An electron in a fourfold-symmetric island with 14 facets

In nm, the crystal is cut out by z ≥ 0, z ≤ 2, x + y + z ≤ 6, 2x + z ≤ 7 and x + 2z ≤ 5, with their images under x → −x, y → −y and x ↔ y. Bound the lowest eigenvalue λ of the continuum −∇² with hard walls, and the confinement energy 38.1λ/m meV for an effective mass of m = 0.2 electron masses.

Bounds are rounded outwards (lower ones down, upper ones up). Gaps, percentages and energies in meV come from the printed bounds.

facet | copies | corners | area | distance from (0, 0, 1) | copies×area/distance
z = 0 | 1 | (−7/2, −5/2, 0), (−5/2, −7/2, 0), (5/2, −7/2, 0), (7/2, −5/2, 0), (7/2, 5/2, 0), (5/2, 7/2, 0), (−5/2, 7/2, 0), (−7/2, 5/2, 0) | 47 | 1 | 47
z = 2 | 1 | (−1, −1, 2), (1, −1, 2), (1, 1, 2), (−1, 1, 2) | 4 | 1 | 4
x + y + z = 6 | 4 | (7/2, 5/2, 0), (5/2, 7/2, 0), (2, 3, 1), (7/3, 7/3, 4/3), (3, 2, 1) | 7√3/6 | 5√3/3 | 14/5
2x + z = 7 | 4 | (7/2, −5/2, 0), (7/2, 5/2, 0), (3, 2, 1), (3, −2, 1) | 9√5/4 | 6√5/5 | 15/2
x + 2z = 5 | 4 | (1, −1, 2), (7/3, −7/3, 4/3), (3, −2, 1), (3, 2, 1), (7/3, 7/3, 4/3), (1, 1, 2) | 11√5/3 | 3√5/5 | 220/9

The volume is 47/3 + 4/3 + 70/9 + 18 + 44/3 = 517/9, and a ball of that volume has a lower level (Faber–Krahn), so λ ≥ 1.722. A trial state that is constant on scaled copies of the surface gives λ ≤ π²Σ(area/distance)/(3×volume) ≈ π²×85.744/(3×57.444), at most 4.911.

The section at height z has the area S = 47 − 14z + z² for 0 ≤ z ≤ 1, 68 − 32z − 2z² for 1 ≤ z ≤ 4/3 and 100 − 80z + 16z² for 4/3 ≤ z ≤ 2. By Faber–Krahn in the plane it costs at least V = (2.4048255…)²π/S, so the lowest level of −f″ + Vf is a lower bound. With each slab's least V, integrate −f″ + Vf = 3.1f downwards from f(2) = 0:

down to z | largest S | V ≥ | −f′/f
1.9 | 5.760 | 3.15 | 10.0
1.8 | 7.840 | 2.31 | 4.95
1.7 | 10.24 | 1.77 | 3.22
1.6 | 12.96 | 1.40 | 2.30
1.5 | 16.00 | 1.13 | 1.71
1.4 | 19.36 | 0.938 | 1.27
1.3 | 23.02 | 0.789 | 0.921
1.2 | 26.72 | 0.679 | 0.619
1.1 | 30.38 | 0.598 | 0.345
1 | 34.00 | 0.534 | 0.084
0.9 | 35.21 | 0.516 | −0.176
0.8 | 36.44 | 0.498 | −0.446
0.7 | 37.69 | 0.482 | −0.743
0.6 | 38.96 | 0.466 | −1.09
0.5 | 40.25 | 0.451 | −1.53
0.4 | 41.56 | 0.437 | −2.12
0.3 | 42.89 | 0.423 | −3.04
0.2 | 44.24 | 0.410 | −4.78
0.1 | 45.61 | 0.398 | −9.78
0 | 47.00 | 0.386 | −751

With no node, λ ≥ 3.1. Among states even under x → −x and y → −y, Liu's Crouzeix–Raviart bound (11218 faces) puts the first two levels above 3.09 and 5.12. Given the second, Lehmann–Goerisch turns each Ritz upper bound into a lower one, here with polynomials on 102 tetrahedra:

degree | functions | lower | upper | gap/upper | time
2 | 121 | 3.42 | 3.65 | 6.3% | 30 ms
3 | 423 | 3.565 | 3.580 | 0.42% | 70 ms
4 | 1022 | 3.5728 | 3.5762 | 0.095% | 0.2 s
6 | 3519 | 3.57486 | 3.57545 | 0.017% | 0.8 s

With 3.57486 ≤ λ ≤ 3.57545, the energy is 681.01 to 681.13 meV, of which Faber–Krahn proves 48% and the slices 87%. The lowest level that is odd under x → −x lies in [4.9669, 4.9746], by the same method, so it is 265.0 to 266.7 meV higher.